Gap of a frustration-free condensate with 3 modes

N bosons with annihilators a, b, c have the Hamiltonian H/N, where H = B₁†B₁ + B₂†B₂ + B₃†B₃ + B₄†B₄ and
B₁ = a² − ab
B₂ = a² − c²
B₃ = ac − b²
B₄ = b² − c²
Bound the least nonzero level Δ as N → ∞.

All bounds are rounded outwards (lower ones down, upper ones up). The percentage width comes from the printed bounds.

H is a sum of positive terms hᵢⱼ, one for each pair of particles. On monomials in the creation operators it acts by differentiation, and is an integer matrix. Two particles: H = [[4,−1,0,0,−2], [−2,1,0,0,0], [0,0,1,−2,0], [0,0,−1,4,−2], [−2,0,0,−2,4]] on a²,ab,ac,b²,c²; and H = 0 on any other pair. So a pair term has norm 7.

Upper bounds. A condensate φ on which every B vanishes has zero energy. Move one boson to an eigenvector of the weighted sum of ∇B∇Bᵀ/|φ|². That state is an eigenstate of H/N up to an error of order 1/√N, so each nonzero eigenvalue x is at least Δ. For example, by amplitudes a:b:c,
1:1:1 has [[2,−1,−1], [−1,3,−2], [−1,−2,3]], x(x − 3)(x − 5) = 0, so Δ ≤ 3.

Lower bounds. H² sums products of pair terms that coincide (≥ 0), share one particle (T) or are disjoint (R ≥ 0). If T + tR ≥ κH for n particles and some fixed t, averaging over the n-subsets of N particles gives T + tR(n − 3)/(N − 3) ≥ κH(N − 2)/(n − 2). For large N the left side is at most H², so Δ ≥ κ/(n − 2). For n = 3, κ is the least generalized eigenvalue away from the zero mode. On the class of connected states on which H acts:
a³,a²b,a²c,ab²,abc,ac²,b³,b²c,bc²,c³: H = [[12,−2,0,0,0,−2,0,0,0,0], [−6,6,0,−2,0,0,0,0,−2,0], [0,0,6,−2,−1,0,0,0,0,−6], [0,−2,−2,6,0,−2,0,0,0,0], [0,0,−2,0,2,0,−6,0,0,0], [−6,0,0,−2,0,6,0,−2,0,0], [0,0,0,0,−1,0,12,0,−2,0], [0,0,0,0,0,−2,0,4,0,−6], [0,−2,0,0,0,0,−6,0,4,0], [0,0,−2,0,0,0,0,−2,0,12]], T = [[102,−26,0,4,0,−20,0,4,4,0], [−78,28,4,−14,0,12,0,0,−4,0], [0,4,26,−14,−3,0,6,8,0,−60], [12,−14,−14,20,2,−8,0,4,0,12], [0,0,−6,4,6,0,−54,0,8,0], [−60,12,0,−8,0,26,0,−10,0,0], [0,0,2,0,−9,0,96,0,−16,0], [12,0,8,4,0,−10,0,10,0,−48], [12,−4,0,0,4,0,−48,0,8,0], [0,0,−20,4,0,0,0,−16,0,96]], 103κ⁹ − 3282κ⁸ + 39402κ⁷ − 212734κ⁶ + 424013κ⁵ + 357748κ⁴ − 2070606κ³ + 1020104κ² + 1111904κ − 232192 = 0, κ = −1.752
That proves nothing.

Lower bounds on Δ as n grows. Knabe's version uses only the n-particle gap ε and the pair term's norm, and the other columns are κ/(n − 2):
n | largest matrix | gap ε of H ≥ | Knabe (ε − 7)/(n − 2) | t = 0 | t = 1 | t = 100 | seconds
3 | 10 | 1.194 | none | fails (≈ −1.8) | fails (≈ −1.8) | fails (≈ −1.8) | 0.01
4 | 15 | 2.881 | none | fails (≈ −0.44) | 0.426 | 1.96 | 0.02
5 | 21 | 5.058 | none | 0.142 | 1.03 | 2.976 | 0.02
7 | 36 | 10.89 | 0.778 | 0.617 | 1.81 | 2.989 | 0.03
10 | 66 | 23.58 | 2.0725 | 0.789 | 2.55 | 2.9940 | 0.04
15 | 136 | 40.5 | 67/26 | 0.896 | 2.73 | 2.9965 | 0.08
25 | 351 | 70.55 | 2.76 | 0.969 | 2.85 | 2.9981 | 0.6

So 2.9981 ≤ Δ ≤ 3, a width of 0.063% of the upper bound. A worst state (uncertified) at n = 25, t = 100 has mean composition 34:33:33%, against 33:33:33% (100% in all before rounding) for the best condensate above.